A sum of squares for two coupled anharmonic coordinates

(a) A particle in two dimensions has H = −∇² + V with V = x⁴/2 + x³y/2 + 2y⁴ + x²y + y² (ħ²/2m = 1). E₀ is its lowest energy. Enclose E₀ between a sum of squares and a Gaussian.
(b) As in (a), with V = x⁴/2 + x³y + 2y⁴ + x²y + y².

Bounds are rounded outwards (lower ones down, upper ones up). Gaps and percentages come from the rounded numbers as printed.

(a) For any real vector field W, H = ΣAᵢ†Aᵢ + U with Aᵢ = ∂ᵢ + Wᵢ and U = V + div W − |W|². So E₀ ≥ min U.

W = (x/2, y/2) has div W = 1 and |W|² = x²/4 + y²/4, so
  U = x⁴/2 + x³y/2 + 2y⁴ + x²y − x²/4 + 3y²/4 + 1
    = (1/2)(x² + xy/2 − y²/2 + y − 1/4)² + (15/8)(xy/15 + y² + 2y/15 − 1/10)² + (11/30)(xy − 8y/11 + 9/44)² + (3/11)(y + 3/4)² + 25/32
and E₀ ≥ 25/32 > 0.78.

W = (x/2, y) has div W = 3/2 and |W|² = x²/4 + y², so
  U = x⁴/2 + x³y/2 + 2y⁴ + x²y − x²/4 + 3/2
    = (1/2)(x² + xy/2 − y² − 3/4)² + (3/2)(xy/6 + y² − 5/12)² + (5/6)(xy + 3x/5 + 1/20)² + (1/5)(x + 5y/4 − 1/8)² + (3/16)(y + 1/6)² + 91/96
and E₀ ≥ 91/96 > 0.94.

W = (2x/3 + y/6, x/6 + 4y/3 + 1/6) has div W = 2 and |W|² = 17x²/36 + 2xy/3 + 65y²/36 + x/18 + 4y/9 + 1/36, so
  U = x⁴/2 + x³y/2 + 2y⁴ + x²y − 17x²/36 − 2xy/3 − 29y²/36 − x/18 − 4y/9 + 71/36
    = (1/2)(x² + xy/2 − y²/3 + 2y/3 − 23/36)² + (35/18)(3xy/70 + y² − 3x/70 + 2y/35 − 73/210)² + (43/210)(xy + 143x/172 − 37y/86 − 103/344)² + (89/4128)(x − 22y/89 − 143/534)² + (35/534)(y + 1/42)² + 286/189
and E₀ ≥ 286/189 > 1.51.

Upper bound. Let ψ² be Gaussian with covariance C = [[α, κ], [κ, β]] and mean (x₀, y₀), so that its kinetic energy is tr C⁻¹/4. Here ⟨V⟩ = x₀⁴/2 + 3x₀²α + 3α²/2 + x₀³y₀/2 + 3x₀²κ/2 + 3x₀y₀α/2 + 3ακ/2 + 2y₀⁴ + 12y₀²β + 6β² + x₀²y₀ + 2x₀κ + y₀α + y₀² + β. With α = 1/2, β = 1/4, κ = 0, x₀ = 0 and y₀ = 0, E₀ ≤ (1/2 + 1) + (3/8 + 3/8 + 1/4) = 5/2 = 2.5.

So 1.51 ≤ E₀ ≤ 2.50, a gap of 41% of the zero-point energy. Numerically (uncertified) E₀ ≈ 2.410. On the same scale the lower bounds 0.78, 0.94 and 1.51 miss it by 68%, 61% and 37%, and the upper by 3.7%.

(b) W = (x/2 + y/2 − 1/2, x/2 + 5y/4 + 1/2) has div W = 7/4 and |W|² = x²/2 + 7xy/4 + 29y²/16 + 3y/4 + 1/2, so
  U = x⁴/2 + x³y + 2y⁴ + x²y − x²/2 − 7xy/4 − 13y²/16 − 3y/4 + 5/4
    = (1/2)(x² + xy − 3y²/4 + 3y/4 − 3/4)² + (55/32)(12xy/55 + y² − 6x/55 + 9y/55 − 34/55)² + (37/220)(xy + 73x/74 − 219y/148 − 4/37)² + (39/592)(x + 31y/78 − 58/39)² + (55/1248)(y + 23/11)² − 5/176
and E₀ ≥ −5/176 > −0.03.

W = (x/3 + y/4 − 1/2, x²/4 + x/4 + 11y/6 + 1/12) has div W = 13/6 and |W|² = x⁴/16 + x³/8 + 11x²y/12 + 31x²/144 + 13xy/12 + 493y²/144 − 7x/24 + y/18 + 37/144, so
  U = 7x⁴/16 + x³y + 2y⁴ − x³/8 + x²y/12 − 31x²/144 − 13xy/12 − 349y²/144 + 7x/24 − y/18 + 275/144
    = (7/16)(x² + 8xy/7 − 16y²/21 − x/7 + 2y/7 − 55/126)² + (110/63)(12xy/55 + y² − 27x/220 + 3y/55 − 8713/10560)² + (2/165)(xy + 23x/8 + y/4 − 3/4)² + (1/32)(x + 2y/3 − 37/36)² + (1/9)(y + 223/192)² + 49543/110592
and E₀ ≥ 49543/110592 > 0.44.

Upper bound. Here ⟨V⟩ = x₀⁴/2 + 3x₀²α + 3α²/2 + x₀³y₀ + 3x₀²κ + 3x₀y₀α + 3ακ + 2y₀⁴ + 12y₀²β + 6β² + x₀²y₀ + 2x₀κ + y₀α + y₀² + β. With α = 1/2, β = 1/4, κ = −1/20, x₀ = 1/8 and y₀ = −1/8, E₀ ≤ (25/49 + 50/49) + (3265/8192 − 2069/20480 + 865/2048 − 197/2560 + 17/64) < 2.44.

So 0.44 ≤ E₀ ≤ 2.44, a gap of 51% of the zero-point energy (3.94). Numerically (uncertified) E₀ ≈ 2.342. On the same scale the lower bounds −0.03 and 0.44 miss it by 60% and 48%, and the upper by 2.5%.